Moment hierarchy for the spin-1/2 anisotropic XY model in a field on a six-coordinated trigonal net, J = (0.8, 0.3, 1), η = 0.5, h = 2

Spins 1/2 with Pauli matrices X, Y, Z sit on an infinite six-coordinated trigonal net. Its 3D cell has six sites (A1 to A6), and A2(0,−1,0) is A2 shifted by (0,−1,0) cells. Each cell's 18 bonds form three symmetry classes:
class 1, J₁ = 0.8: A1–A2, A1–A2(0,−1,0), A3–A4, A3–A4(−1,0,0), A5–A6, A5–A6(0,0,−1) (making chains)
class 2, J₂ = 0.3: A1–A4(−1,−1,1), A1–A5, A2–A3, A2–A6(−1,0,0), A3–A6(0,1,−1), A4–A5 (making chains)
class 3, J₃ = 1: A1–A6(0,−1,0), A1–A6(−1,0,−1), A2–A4(0,0,1), A2–A4(−1,−1,0), A3–A5(0,0,−1), A3–A5(−1,1,0) (making chains)
H = Σ J (XᵢXⱼ + η YᵢYⱼ) − h Σ Zᵢ counts each bond once, with η = 0.5 and h = 2. Bound the ground-state energy per site, e.

Bounds and proved ranges are rounded outwards (lower ends down, upper ends up). Gaps and percentages come from the printed numbers.

Let x₁, x₂, x₃ be the means of ⟨XX⟩ over each class, y₁, y₂, y₃ those of ⟨YY⟩ over each class and m that of ⟨Z⟩ over the sites. Then e = 0.8 x₁ + 0.3 x₂ + x₃ + 0.4 y₁ + 0.15 y₂ + 0.5 y₃ − 2m. Let each bond take the field (10/21)|J| from each end. One bond splits into blocks with ZZ = −1 and 1, with levels −1.2, 1.2, ±√(0.4² + (16/21)²) in class 1; −0.45, 0.45, ±√(0.15² + (2/7)²) in class 2; −1.5, 1.5, ±√(0.5² + (20/21)²) in class 3. Term by term, e ≥ −1.2 − 0.45 − 1.5 = −3.1500.

Any state bounds e from above. These repeat a unit along the given cell vectors, perhaps with commuting or disjoint gates on top, so that interval arithmetic can evaluate them on the infinite lattice.
optimized unit | repeated by | e ≤
six unentangled spins | (1,0,0) (0,1,0) (0,0,1) | −2.1666
six spins with 18 commuting gates exp(−iθSᶻSᶻ), one a bond, in local axes | (1,0,0) (0,1,0) (0,0,1) | −2.1673
one 12-site cluster | (1,1,0) (1,0,−1) (0,1,−1) | −2.1670
one 12-site cluster joined by three 4-site gates | (1,1,0) (1,0,−1) (0,1,−1) | −2.1673

The matrix ⟨P†Q⟩ over any list of operators is positive semidefinite in every state. A ground state averaged over symmetries keeps its energy, so entries can be equated under translations and 6 point operations, and many vanish or coincide by spin symmetries and time reversal. Optimizing over the remaining entries, or moments, is a semidefinite program, whose dual certificate is verified in interval arithmetic. The list is centred on A1, with 1 included, and reach is the sum of an operator's sites' distances from the centre, in bonds. For example, with A1, A2, A5, A6(0,−1,0) as sites 0 to 3, the matrix's real part includes
P \ Q | X₀ | X₁ | X₂ | iZ₀Y₂ | iZ₀Y₃
X₀ | 1 | x₁ | x₂ | y₂ | y₃
X₁ | x₁ | 1 | ⟨X₁X₂⟩ | 0 | 0
X₂ | x₂ | ⟨X₁X₂⟩ | 1 | −⟨Z₀Z₂⟩ | 0
iZ₀Y₂ | y₂ | 0 | −⟨Z₀Z₂⟩ | 1 | ⟨Y₂Y₃⟩
iZ₀Y₃ | y₃ | 0 | 0 | ⟨Y₂Y₃⟩ | 1

rung | operators added (how many) | moments | e ≥ | relative gap to −2.1673 | seconds
1 | X, Y, Z to reach 1 (21); H's own bond strings to reach 1 (12) | 115 | −2.6897 | 24% | <0.1
2 | other Pauli strings on bonds to reach 1 (42) | 160 | −2.6359 | 22% | <0.1
3 | X, Y, Z to reach 2 (111); H's own bond strings to reach 3 (72) | 3902 | −2.2627 | 4.4% | 8
Three-spin products live on connected triples.

Starting from rung 2's −2.6359, each group of operators is either dropped or extended by one shell, and the extensions' gains were used to choose rung 3:
operators | e ≥ if dropped | next reach (how many) | moments | e ≥ if extended
X, Y, Z | −2.6359 | 2 (111) | 1490 | −2.2684
H's own bond strings | −2.6359 | 3 (72) | 2104 | −2.5999
other Pauli strings on bonds | −2.6897 | not run | – | –
three-spin products | absent | 2 (405) | 1950 | −2.6081
Dropping other Pauli strings on bonds costs most, 0.0538 or 11% of that rung's gap. Of the extensions that were run, that of X, Y, Z gains most, 0.3675 or 78% of that rung's gap.

Rung 3 raises the −3.1500 found by hand to −2.2627, with a separate certificate that isn't printed. So −2.2627 ≤ e ≤ −2.1673. Diagonalizing 12 sites with periods (1,1,0) (1,0,−1) (0,1,−1) gives an uncertified −2.1680. Minimizing and maximizing a mean under rung 2 and e ≤ −2.1673 bounds it too.
symmetry-averaged mean | rung 3, uncertified | best trial state | proved range
x₁ | −0.435 | −0.564 | ≤ 0.023
x₂ | −0.314 | 0.570 | ≤ 0.769
x₃ | −0.612 | −0.563 | not run
y₁ | −0.109 | −0.011 | not run
y₂ | −0.049 | −0.003 | not run
y₃ | −0.144 | −0.014 | not run
m | 0.543 | 0.656 | −0.003 to 0.951
XX on A1–A3(0,−1,0) (2 steps) | −0.215 | not run | ≥ −0.854
XX on A1–A5(−1,0,0) (2 steps) | 0.320 | not run | ≥ −0.336
XX on A1–A4(0,−1,0) (3 steps) | −0.310 | not run | not run
XX on A1–A1(1,0,0) (3 steps) | −0.660 | not run | not run

At other values of h, rung 2 and a state with commuting gates, its repeating unit and angles chosen afresh for each row, give these bounds, beside some of the rung's uncertified means:
h | e ≥ | e ≤ | relative gap | m | XX on A1–A3(0,−1,0)
0.5 | −2.2033 | −1.5862 | 39% | 0.11 | 0.96
1 | −2.2852 | −1.6971 | 35% | 0.22 | 0.92
1.5 | −2.4335 | −1.8878 | 29% | 0.36 | 0.86
2.5 | −2.8828 | −2.5505 | 13% | 0.53 | 0.67
3 | −3.1740 | −3.0355 | 4.6% | 0.80 | 0.43
4 | −4.0690 | −4.0268 | 1.0% | 0.95 | 0.16